Klein–Gordon levels of a pion bound to a uniformly charged U nucleus, from both sides

In the continuum in three dimensions (ħ = c = 1, unit mass), (E − V)²ψ = (1 − ∇²)ψ with V = −0.672(3 − r²/28.09)/10.6 for r < 5.3 and −0.672/r beyond. This models a fixed nucleus with Z = 92, with rounded parameters and no other forces, and mc² is taken as 139.6 MeV. Bound the lowest positive E for ℓ = 0, ℓ = 1 and ℓ = 2. Errors are relative to the binding energy 1 − E.

Bounds are rounded outwards (lower ones down, upper ones up). Errors come from the printed numbers.

In each sector, and for any φ(r), completing a square gives 1 − ∇² ≥ M = 1 + φ′ + (2ℓ + 2)φ/r − φ². A solution needs (E − V)² ≥ M somewhere, and V ≤ 0, so E ≥ inf L with L = V + √M. From above, a trial energy E < 1 is at or above the level once ⟨(E − V)²⟩ ≥ 1 + ⟨p²⟩ in some state, so any reduced radial function u gives E ≤ ⟨V⟩ + √(1 + ⟨p²⟩ − ⟨V²⟩ + ⟨V⟩²). From a simple start, and with coefficients from convex optimization, each step adds the term that does best and can be rounded and proved in interval arithmetic, with near ties going to the shorter formula. A few of the others, picked by rank, are compared with it, using unrounded and uncertified optima. The tables give L at a few radii, the lower bound's error, and the time to round and prove it. Errors are measured from the middle of a validated node count's interval.

Take ℓ = 0. A point nucleus gives no bound, since 0.672 > 0.5.
1. With φ = 0.3, M = 0.6/r + 0.91 and L ≥ 0.8754, tightest at r ≈ 4.0.
2. Adding r/(100 + r²) removes 86% of the error. That gain would be 86% as large with e^(−0.2r) and 28% with r/√(400 + r²). The constant drops out. With φ = 7.5r/(100 + r²), M = 1 + 22.5/(100 + r²) − 71.25r²/(100 + r²)² and L ≥ 0.8982, tightest at r ≈ 4.6.
3. Adding r/√(25 + r²) removes 62% of the error. That gain would be 85% as large with r/(25 + r²) and under 1% with e^(−2r). With φ = 13.4r/(100 + r²) − 0.353r/√(25 + r²), M = 1 − 1.059/√(25 + r²) − 0.124609r²/(25 + r²) + 40.2/(100 + r²) + 0.353r²/(25 + r²)^(3/2) + 9.4604r²/((100 + r²)√(25 + r²)) − 206.36r²/(100 + r²)² and L ≥ 0.9006, tightest at r ≈ 4.2 and 8.8.
A node count gives 0.9020407 < E < 0.9020408.
step | L(1) | L(2.6) | L(4.6) | L(7.3) | L(10) | error | time
1 | 1.0409 | 0.8931 | 0.8776 | 0.9040 | 0.9177 | 27% | 20 ms
2 | 0.9147 | 0.9060 | 0.8982 | 0.9005 | 0.8994 | 3.9% | 50 ms
3 | 0.9013 | 0.9018 | 0.9008 | 0.9022 | 0.9018 | 1.5% | 0.1 s
u = r e^(−0.27r) has ⟨p²⟩ = 0.0729, ⟨V⟩ ≈ −0.12868 and ⟨V²⟩ ≈ 0.01834, so the root is about 1.03495 and E ≤ 0.9063 (4.3%). u = r e^(−0.529√(r² + 64)) has ⟨p²⟩ ≈ 0.0767708, ⟨V⟩ ≈ −0.1349593 and ⟨V²⟩ ≈ 0.0194652, so the root is about 1.0370726 and E ≤ 0.902114 (0.075%). The Schrödinger level, near 0.90336 with its rest mass, is too high by about 1.3%.

Take ℓ = 1. As V ≥ −0.672/r, N = ½ + √(2.25 − 0.451584) ≈ 1.84105 gives E ≥ N/√(N² + 0.451584) ≥ 0.9393 (17%).
1. With φ = 0.33, M = 1.32/r + 0.8911 and L ≥ 0.9408, tightest at r ≈ 5.1.
2. Adding r/(100 + r²) removes 62% of the error. That gain would be 98% as large with r e^(−r). With φ = 0.04 + 5.5r/(100 + r²), M = 0.16/r + 0.9984 + 27.5/(100 + r²) − 0.44r/(100 + r²) − 41.25r²/(100 + r²)² and L ≥ 0.9454, tightest at r ≈ 4.5 and 12.
3. Adding r e^(−r) removes 35% of the error. That gain would be 43% as large with r/(25 + r²). With φ = 0.2 + 2.26r/(100 + r²) − 0.42r e^(−r), M = 0.8/r + 0.96 + 11.3/(100 + r²) − 0.904r/(100 + r²) − 2.1e^(−r) + 0.588r e^(−r) − 9.6276r²/(100 + r²)² + 1.8984r²e^(−r)/(100 + r²) − 0.1764r²e^(−2r) and L ≥ 0.9464, tightest at r ≈ 5.1 and 10.
A node count gives 0.9482665 < E < 0.9482666.
step | L(2) | L(4.9) | L(7.8) | L(12) | L(20) | error | time
1 | 1.0643 | 0.9413 | 0.9436 | 0.9445 | 0.9447 | 14% | 20 ms
2 | 0.9674 | 0.9461 | 0.9490 | 0.9455 | 0.9552 | 5.5% | 50 ms
3 | 0.9676 | 0.9466 | 0.9471 | 0.9466 | 0.9518 | 3.6% | 0.1 s
u = r² e^(−0.28r) has ⟨p²⟩ = 49/625 = 0.0784, ⟨V⟩ ≈ −0.088792 and ⟨V²⟩ ≈ 0.009256, so the root is about 1.037800 and E ≤ 0.94901 (1.4%). u = r² e^(−0.329√(r² + 16)) has ⟨p²⟩ ≈ 0.0823236, ⟨V⟩ ≈ −0.0914614 and ⟨V²⟩ ≈ 0.0095951, so the root is about 1.0397566 and E ≤ 0.948296 (0.057%).

Take ℓ = 2. As V ≥ −0.672/r, N = ½ + √(6.25 − 0.451584) ≈ 2.90799 gives E ≥ N/√(N² + 0.451584) ≥ 0.97432 (0.65%).
1. With φ = 0.232, M = 1.392/r + 0.946176 and L ≥ 0.9725, tightest at r ≈ 5.2 and ∞.
2. Adding r/(4 + r²) removes 91% of the error. That gain would be 99.9% as large with r/(0.5 + r). With φ = 0.225 + 0.097r/(4 + r²), M = 1.35/r + 0.949375 + 0.679/(4 + r²) − 0.04365r/(4 + r²) − 0.203409r²/(4 + r²)² and L ≥ 0.97431, tightest at r ≈ 20.
A node count gives 0.97448553 < E < 0.97448554.
step | L(5) | L(9.4) | L(14) | L(21) | L(30) | error | time
1 | 0.9728 | 0.9746 | 0.9745 | 0.9742 | 0.9739 | 7.8% | 20 ms
2 | 0.97493 | 0.97436 | 0.97432 | 0.97432 | 0.97432 | 0.69% | 70 ms
u = r³ e^(−0.23r) has ⟨p²⟩ = 0.0529, ⟨V⟩ ≈ −0.0513724 and ⟨V²⟩ ≈ 0.0031280, so the root is about 1.0258709 and E ≤ 0.974499 (0.053%). u = r³ e^(−0.23√(r² + 2.25)) has ⟨p²⟩ ≈ 0.05210393, ⟨V⟩ ≈ −0.05099805 and ⟨V²⟩ ≈ 0.00307581, so the root is about 1.02548960 and E ≤ 0.9744916 (0.024%).

Without the node counts, the best bounds above put the steps from one of these levels to the next between 6.18 and 6.66 MeV, and between 3.63 and 3.93 MeV.